Barta and Temple with polynomials for a Coulomb-plus-quadratic potential in a disc

(a) A particle in the unit disc, with ψ = 0 on the boundary, has H = −∇² + V with V = 6/r − 2r² (ħ²/2m = 1). E₀ is its lowest energy with angular momentum ℓ = 1. Enclose E₀.
(b) As in (a), with V = 6/r − 12r².
(c) As in (a), with V = 6/r − 30r².

Bounds are rounded outwards (lower ones down, upper ones up), the second level without V is rounded down, and energy variances are rounded up. Gaps and percentages come from the rounded numbers as printed.

(a) Writing ψ = re^(iθ)f(r) makes f a radial function in 4 dimensions, with ∇²f = f″ + 3f′/r and weight r³.

If f > 0 inside, Barta's inequality gives E₀ ≥ inf U, where U = Hf/f.

For f = (1 − r)(1 + r) = 1 − r², Hf = 6/r + 8 − 6r − 2r² + 2r⁴, and
  r(1 − r)(1 + r)(U − 21) = 6 − 13r − 6r² + 19r³ + 2r⁵ = r(r − 1/2)²(41/2 + 2r + 2r²) + 14(r − 145/224)² + 479/3584 ≥ 0
so E₀ ≥ 21.

For f = (1 − r)(1 + 3r − 2r²) = 1 + 2r − 5r² + 2r³, Hf = 52 − 60r + 10r² − 4r³ + 10r⁴ − 4r⁵, and
  (1 − r)(1 + 3r − 2r²)(U − 70/3) = 86/3 − 320r/3 + 380r²/3 − 152r³/3 + 10r⁴ − 4r⁵ = (r − 2/3)²[(1 − r)[4(r − 1/12)² + 1511/36] + 478/27] + 8(r − 41/81)² + 538/6561 ≥ 0
so E₀ ≥ 70/3 > 23.33.

Without V the second level of this sector is j² > 49, with j the second zero of the Bessel function of order 1. As
  r(V − 4) = 6 − 4r − 2r³ = (1 − r)(6 + 2r + 2r²) ≥ 0
H's second level is E₁ ≥ 49 + 4 = 53 = ρ. If E₁ ≥ ρ, then (H − E₀)(H − ρ) ≥ 0, so a state of mean energy η < ρ and variance σ² gives Temple's bounds η − σ²/(ρ − η) ≤ E₀ ≤ η.

For f = 1 − r², (H − 26)f = 6/r − 18 − 6r + 24r² + 2r⁴. Averaging over the normalized measure, ⟨rⁿ⟩ = 4/(n + 4). Then
  ‖f‖² = ⟨1 − 2r² + r⁴⟩ = 1 − 4/3 + 1/2 = 1/6
  (f, (H − 26)f) = ⟨6/r − 18 − 12r + 42r² + 6r³ − 22r⁴ − 2r⁶⟩ = 8 − 18 − 48/5 + 28 + 24/7 − 11 − 4/5 = 1/35
  ‖(H − 26)f‖² = ⟨36/r² − 216/r + 252 + 504r − 828r² − 264r³ + 504r⁴ − 24r⁵ + 96r⁶ + 4r⁸⟩ = 72 − 288 + 252 + 2016/5 − 552 − 1056/7 + 252 − 32/3 + 192/5 + 4/3 = 1828/105
so η = 26 + (1/35)/(1/6) = 916/35 and σ² = (1828/105)/(1/6) − (6/35)² < 105. Thus E₀ ≥ 916/35 − 105/(53 − 916/35) > 22.25.

So 23.33 ≤ E₀ ≤ 26.18, a gap of 19% of the kinetic energy (15.3). Numerically (uncertified) E₀ ≈ 25.632. On the same scale the lower bounds 21.00, 23.33 and 22.25 miss it by 30%, 15% and 22%, and the upper by 3.6%.

(b) For f = (1 − r)(1 + 3r) = 1 + 2r − 3r², Hf = 36 − 18r − 12r² − 24r³ + 36r⁴, and
  (1 − r)(1 + 3r)(U − 109/6) = 107/6 − 163r/3 + 85r²/2 − 24r³ + 36r⁴ = (r − 7/12)²(77/4 + 18r + 36r²) + 32(r − 19/32)² + 1/576 ≥ 0
so E₀ ≥ 109/6 > 18.1.

As
  r(V + 6) = 6 + 6r − 12r³ = (1 − r)(6 + 12r + 12r²) ≥ 0
H's second level is E₁ ≥ 49 − 6 = 43 = ρ.

For f = 1 − r², (H − 22)f = 6/r − 14 − 6r + 10r² + 12r⁴. Averaging over the normalized measure, ⟨rⁿ⟩ = 4/(n + 4). Then
  ‖f‖² = ⟨1 − 2r² + r⁴⟩ = 1 − 4/3 + 1/2 = 1/6
  (f, (H − 22)f) = ⟨6/r − 14 − 12r + 24r² + 6r³ + 2r⁴ − 12r⁶⟩ = 8 − 14 − 48/5 + 16 + 24/7 + 1 − 24/5 = 1/35
  ‖(H − 22)f‖² = ⟨36/r² − 168/r + 124 + 288r − 244r² + 24r³ − 236r⁴ − 144r⁵ + 240r⁶ + 144r⁸⟩ = 72 − 224 + 124 + 1152/5 − 488/3 + 96/7 − 118 − 64 + 96 + 48 = 1622/105
so η = 22 + (1/35)/(1/6) = 776/35 and σ² = (1622/105)/(1/6) − (6/35)² < 92.7. Thus E₀ ≥ 776/35 − 92.7/(43 − 776/35) = 100477/5670 > 17.7.

So 18.1 ≤ E₀ ≤ 22.2, a gap of 26% of the kinetic energy (15.7). Numerically (uncertified) E₀ ≈ 21.76. On the same scale the lower bounds 18.1 and 17.7 miss it by 23% and 26%, and the upper by 2.8%.

(c) For f = (1 − r)(1 + 3r) = 1 + 2r − 3r², Hf = 36 − 18r − 30r² − 60r³ + 90r⁴, and
  (1 − r)(1 + 3r)(U − 31/3) = 77/3 − 116r/3 + r² − 60r³ + 90r⁴ = 90(r² − r/3 − 1/4)² + 36(r − 161/216)² + 53/1296 ≥ 0
so E₀ ≥ 31/3 > 10.3.

As
  r(V + 24) = 6 + 24r − 30r³ = (1 − r)(6 + 30r + 30r²) ≥ 0
H's second level is E₁ ≥ 49 − 24 = 25 = ρ.

For f = 1 − r², (H − 15)f = 6/r − 7 − 6r − 15r² + 30r⁴. Averaging over the normalized measure, ⟨rⁿ⟩ = 4/(n + 4). Then
  ‖f‖² = ⟨1 − 2r² + r⁴⟩ = 1 − 4/3 + 1/2 = 1/6
  (f, (H − 15)f) = ⟨6/r − 7 − 12r − 8r² + 6r³ + 45r⁴ − 30r⁶⟩ = 8 − 7 − 48/5 − 16/3 + 24/7 + 45/2 − 12 = −1/210
  ‖(H − 15)f‖² = ⟨36/r² − 84/r − 23 − 96r + 246r² + 540r³ − 195r⁴ − 360r⁵ − 900r⁶ + 900r⁸⟩ = 72 − 112 − 23 − 384/5 + 164 + 2160/7 − 195/2 − 160 − 360 + 300 = 1069/70
so η = 15 + (−1/210)/(1/6) = 524/35 and σ² = (1069/70)/(1/6) − (1/35)² < 91.7. Thus E₀ ≥ 524/35 − 91.7/(25 − 524/35) > 5.8.

So 10.3 ≤ E₀ ≤ 15.0, a gap of 28% of the kinetic energy (16.9). Numerically (uncertified) E₀ ≈ 14.37. On the same scale the lower bounds 10.3 and 5.8 miss it by 24% and 51%, and the upper by 3.7%.